Weighted clusters for the SU(3) Heisenberg model on the simplex-decorated NbO net, J = (1, 1, 1)

SU(3) spins, each with three colours, sit on the infinite NbO net with every site replaced by a fully connected group of sites, one for each of its bonds. Its 3D cell has twelve sites (A1 to A12), and A7(−1,−1,0) is A7 shifted by (−1,−1,0) cells. Each cell's 24 bonds form three symmetry classes:
class 1, J₁ = 1: A1–A3, A1–A4, A2–A3, A2–A4, A5–A6, A5–A8, A6–A7, A7–A8, A9–A10, A9–A12, A10–A11, A11–A12 (making squares)
class 2, J₂ = 1: A1–A2, A3–A4, A5–A7, A6–A8, A9–A11, A10–A12 (making dimers)
class 3, J₃ = 1: A1–A7(−1,−1,0), A2–A5, A3–A9, A4–A11(−1,0,−1), A6–A10(0,1,0), A8–A12(0,0,−1) (making dimers)
H = Σ J Pᵢⱼ counts each bond once. Pᵢⱼ swaps two sites' colours. Bound the ground-state energy per site, e.

Bounds are rounded outwards (lower ones down, upper ones up), and a tiny safety margin can shift even round values. Unless stated otherwise, gaps and percentages come from the printed numbers.

Let p₁, p₂, p₃ be the means of ⟨P⟩ over each class. Then e = p₁ + 0.5 p₂ + 0.5 p₃. The contents of Young diagrams with at most three rows show 2p₁ + p₂ + p₃ ≥ −2 on a four-arm star (A1, A2, A3, A4, A7(−1,−1,0)). Multiplying by 0.5 gives e ≥ −1.0000.

Any state bounds e from above. These repeat a unit along the given cell vectors, perhaps with commuting or disjoint gates on top, so that interval arithmetic can evaluate them on the infinite lattice.
optimized unit | repeated by | e ≤
twelve unentangled spins | (1,0,0) (0,1,0) (0,0,1) | 0.1667
three 8-site clusters | (1,1,0) (1,0,1) (0,1,1) | −0.5 + 10⁻⁶
one 8-site and one 4-site cluster joined by two 3-site and three 2-site gates | (1,0,0) (0,1,0) (0,0,1) | −0.5067

For Anderson's cluster bound, spread one cell's total couplings, 12 for p₁, 6 for p₂ and 6 for p₃, over the matching terms in a cluster, to make an operator W. Averaged over its symmetry copies, ⟨W⟩ = 12e in the ground state, so e ≥ λ/12 for its lowest eigenvalue λ. The weights can be tuned, and other terms added with weights that cancel over equivalent places, since neither changes that average. These are five of 36 clusters tried with tuned weights, each the best trade-off of bound and simplicity in its size range, except III, picked as a weaker contrast:
I, A1 with its four neighbours: A1, A7(−1,−1,0), A2, A3, A4
II, a tetrahedron with its four neighbours: A1, A2, A3, A4, A5, A9, A7(−1,−1,0), A11(−1,0,−1)
III, a class-2 bond with two of its four neighbours and four further sites: A1, A2, A5, A7(−1,−1,0), A6, A8, A6(−1,−1,0), A8(−1,−1,0)
IV, A1 with its four neighbours and four further sites: A1, A7(−1,−1,0), A2, A5(−1,−1,0), A5, A3, A4, A9, A11(−1,0,−1)
V, A1 with its four neighbours and six further sites: A1, A7(−1,−1,0), A2, A5(−1,−1,0), A5, A3, A4, A6(−1,−1,0), A8(−1,−1,0), A9, A11(−1,0,−1)

The table has certified lower bounds on e, with the number of free weights in brackets. The gap is from a row's best bound to the best trial state's energy, relative to 1.1734, that state's depth below the infinite-temperature energy 2/3.
cluster | sites | bonds by class | equal weights | tuned weights | added pair terms | added three-site terms | gap | seconds
I | 5 | 4+2+1 | −1.0001 | −0.7501 (2) | none free | −0.7501 (4) | 21% | 0.1
II | 8 | 4+2+4 | −0.6612 | none free | none free | none free | 13% | <0.1
III | 8 | 4+3+2 | −1.4634 | −1.4271 (1) | none free | none free | 78% | 0.3
IV | 9 | 4+3+4 | −0.8133 | −0.6612 (5) | −0.6602 (13) | −0.6578 (39) | 13% | 3
V | 11 | 8+4+4 | −0.7491 | −0.6451 (8) | −0.6402 (18) | not run | 11% | 12
On V, tuned weights close 43% of the gap from −0.7491 and added pair terms 2.0%. The 5 sites of I beat the 8 of III by 0.677.

Number the sites of V from 1 to 11. Each row's terms share its weight evenly.
for | terms | equal weight | mean in a ground state of that W | tuned weight
p₁ | 1–6, 1–7 | 3 | −0.149 | 5.09
p₁ | 2–8, 2–9 | 3 | 0.333 | 1.38
p₁ | 3–6, 3–7 | 3 | −0.149 | 4.75
p₁ | 4–8, 4–9 | 3 | −1.000 | 0.78
p₂ | 1–3 | 1.5 | −0.149 | 2.54
p₂ | 2–4 | 1.5 | 0.333 | 0.69
p₂ | 6–7 | 1.5 | −0.149 | 2.38
p₂ | 8–9 | 1.5 | −1.000 | 0.39
p₃ | 1–2 | 1.5 | −0.774 | 2.56
p₃ | 3–5 | 1.5 | −0.774 | 1.15
p₃ | 6–10, 7–11 | 3 | −0.774 | 2.29
Equal weights let p₁ be −1.000 on 4–8 but 0.333 on the equivalent 2–8. Tuning gives these two terms the weights 0.39 and 0.69, and both means become −0.252 in a mixture of the tuned W's lowest states. For the Young diagrams [5,3,3], [4,4,3], [5,4,2], [6,3,2], [5,5,1], W's lowest levels are −7.7434, −7.7426, −7.6663, −7.4362, −6.5268, and no other sector goes below the least of them. With these rounded weights, interval Cholesky factorization proves W ≥ −7.7434, so e ≥ −0.6453. The table's −0.6451 comes from a separate certificate, with the weights tuned to seven decimals.

That optimum still tells apart operators that the lattice makes equivalent. Added terms equalize the sets (a), (b) and (c) in turn, each the best of up to four tried, using six of the ten further free weights.
set | added terms | mean just before its turn | weight
(a) | P on 2–10, 2–11 | 0.321 | 0.23
(a) | P on 5–10, 5–11 | 0.079 | −0.23
(b) | P on 2–5 | 0.283 | 0.13
(b) | P on 10–11 | −0.178 | −0.13
(c) | P on 1–8, 1–9 | 0.298 | −0.04
(c) | P on 1–10, 1–11 | 0.377 | 0.06
(c) | P on 2–6, 2–7 | 0.368 | 0
(c) | P on 3–10, 3–11 | 0.347 | 0.01
(c) | P on 5–6, 5–7 | 0.347 | −0.03
The eleven earlier weights are now 4.99, 1.54, 4.66, 0.81, 2.5, 0.77, 2.33, 0.4, 2.5, 1.16, 2.34. With this rounding, W ≥ −7.6913, so e ≥ −0.6410, a gain of 0.0043. With unrounded weights, the three steps bring 39%, 57% and 4% of the gain. The table's −0.6402 comes from a separate certificate, with all 18 free weights tuned to seven decimals.

The best lower bound is the table's entry for V with added pair terms, whose certificate isn't printed. So −0.6402 ≤ e ≤ −0.5067, which is 0.6734 to 0.8069 below the unentangled state's 0.1667.
uncertified mean | optimum of cluster V | best trial state | difference × coefficient in e
p₁ | −0.2478 | −0.2739 | −0.0261
p₂ | −0.2496 | −0.2993 | −0.0249
p₃ | −0.5350 | −0.1663 | 0.1844
The last column adds up to 0.1334, which differs from cluster V's gap of 0.1335 owing to rounding.

Retuning cluster IV, without added terms, at other values of J₃ gives these bounds, beside its uncertified means:
J₃ | e ≥ | p₁ | p₂ | p₃
0.25 | −0.5218 | −0.33 | −0.32 | −0.21
0.5 | −0.5533 | −0.36 | −0.22 | −0.32
0.75 | −0.6005 | −0.37 | −0.14 | −0.43
1.25 | −0.7334 | −0.34 | −0.02 | −0.62
1.5 | −0.8149 | −0.31 | 0.02 | −0.68
2 | −0.9981 | −0.26 | 0.07 | −0.77
Used as a trial state at another J₃, the original ground state has energy e + (0.5 p₃)(J₃ − 1), which can't be below that row's bound. Since e ≤ −0.5067, J₃ = 2 gives p₃ ≥ (−0.9981 + 0.5067)/0.5 ≥ −0.983 and J₃ = 0.25 gives p₃ ≤ (−0.5218 + 0.5067)/(−0.375) ≤ 0.041.